Borromean windows of AABB and its parts, in soft-core wells

Particles move in the three-dimensional continuum at zero total momentum, with H = Σkᵢpᵢ² + gΣxᵢⱼ v(rᵢⱼ), p = −i∇ and v(r) = exp(−(r/0.5)²) − exp(−r²). Here k = ħ²/2m is 1 for A and 1/3 for B, and x is 1.5 for AA, 1 for AB and 0.5 for BB. Like particles are bosons. For AAB, ABB and AABB, numbered as written, bound the critical g above which H has negative spectrum. Which can be bound while none of their parts is?

Bounds are rounded outwards (lower ones down, upper ones up), which can only narrow a proved window. The table's ratios come from the printed bounds, and are also rounded outwards.

Counting nodes at zero energy shows that p² + gv first binds at g₀ ∈ [3.3324, 3.3325]. So a pair binds at g₀(kᵢ + kⱼ)/x, which is in [4.443, 4.444] for AA, [4.443, 4.444] for AB and [4.443, 4.444] for BB.
If the kinetic energy T is at least Σaᵢⱼpᵢⱼ², with each pᵢⱼ conjugate to rᵢⱼ, then H ≥ 0 for g ≤ g₀ min(a/x). The naive shares (kᵢ + kⱼ)/(number of bodies − 1) drop each pair's overall motion, and Hall and Post's (kᵢ + kⱼ)(mᵢ + mⱼ)/Σm do not. Better still, take a simplex with squared edges Dᵢⱼ, put (Dⱼₗ − Dᵢₗ)/2Dᵢⱼ of each spectator's pₗ into pᵢⱼ, match T whenever pᵢ = −pⱼ and the rest vanish, and tune D until a is nearly proportional to x. Shares and their equations are exact rationals, used unrounded, and decimals of a/x are rounded down. In the other direction, a trial state has negative energy above g = ⟨T⟩/⟨−Σxv⟩.

AAB. For AA and AB, the naive a/x = (2/3, 2/3) gives 2.221, and Hall and Post's (8/15, 16/15) gives only 1.777. Edges D₁₂ = 36 and D₁₃ = 29 give p₁₂ = (p₁ − p₂)/2 and p₁₃ = (p₁ − p₃)/2 − (7/58)p₂. Matching needs
a₁₂ + (648/841) a₁₃ = 2
(1/4) a₁₂ + (962/841) a₁₃ = 4/3
so T = (53/40) p₁₂² + (841/960) (p₁₃² + p₂₃²). Now a/x ≥ (0.8833, 0.8760), and nothing binds up to 2.919. A Gaussian with ⟨r²⟩ ≈ (4.14, 3.42) has ⟨T⟩ ≤ 1.872 and ⟨Σxv⟩ ≤ −0.4439, so its energy is negative from g = 4.218.

ABB. For AB and BB, the naive a/x = (2/3, 2/3) gives 2.221, and Hall and Post's (16/21, 8/7) gives 2.538. Edges D₁₂ = 11 and D₂₃ = 8 give p₁₂ = (p₁ − p₂)/2 − (3/22)p₃ and p₂₃ = (p₂ − p₃)/2. Matching needs
(170/121) a₁₂ + (1/4) a₂₃ = 4/3
(32/121) a₁₂ + a₂₃ = 2/3
so T = (847/972) (p₁₂² + p₁₃²) + (106/243) p₂₃². Now a/x ≥ (0.8713, 0.8724), and nothing binds up to 2.903. A Gaussian with ⟨r²⟩ ≈ (3.93, 3.03) has ⟨T⟩ ≤ 1.324 and ⟨Σxv⟩ ≤ −0.3161, so its energy is negative from g = 4.189.

AABB. For AA, AB and BB, the naive a/x = (4/9, 4/9, 4/9) gives 1.481, and Hall and Post's (1/3, 2/3, 1) gives only 1.110. Edges D₁₂ = 50, D₁₃ = 40 and D₃₄ = 29 give p₁₂ = (p₁ − p₂)/2, p₁₃ = (p₁ − p₃)/2 − (1/8)p₂ − (11/80)p₄ and p₃₄ = (p₃ − p₄)/2. Matching needs
a₁₂ + (25/16) a₁₃ = 2
(1/4) a₁₂ + 1.5472 a₁₃ + (1/4) a₃₄ ≈ 1.333
0.5256 a₁₃ + a₃₄ ≈ 0.6667
so T ≈ 0.9839 p₁₂² + 0.6503 (p₁₃² + p₁₄² + p₂₃² + p₂₄²) + 0.3248 p₃₄². Now a/x ≥ (0.6559, 0.6503, 0.6496), and nothing binds up to 2.164. A Gaussian with ⟨r²⟩ ≈ (4.43, 3.65, 2.79) has ⟨T⟩ ≤ 2.367 and ⟨Σxv⟩ ≤ −0.7562, so its energy is negative from g = 3.131.

Sums of correlated Gaussians (their number and time in brackets) give upper bounds. The last column is the critical g relative to the g at which one of the cluster's pairs first binds, so it is at most 1.
cluster | critical g ≥ | ≤, small basis | ≤, large basis | ratio
AAB | 2.919 | 3.506 (8, 0.1 s) | 3.487 (32, 1 s) | [0.656, 0.785]
ABB | 2.903 | 3.477 (8, 0.1 s) | 3.459 (32, 1 s) | [0.653, 0.779]
AABB | 2.164 | 2.744 (10, 0.5 s) | 2.734 (48, 7.2 s) | [0.486, 0.616]
AAB is bound with no bound part for 3.487 < g ≤ 4.443. ABB is bound with no bound part for 3.459 < g ≤ 4.443. AABB is bound with no bound part for 2.734 < g ≤ 2.903.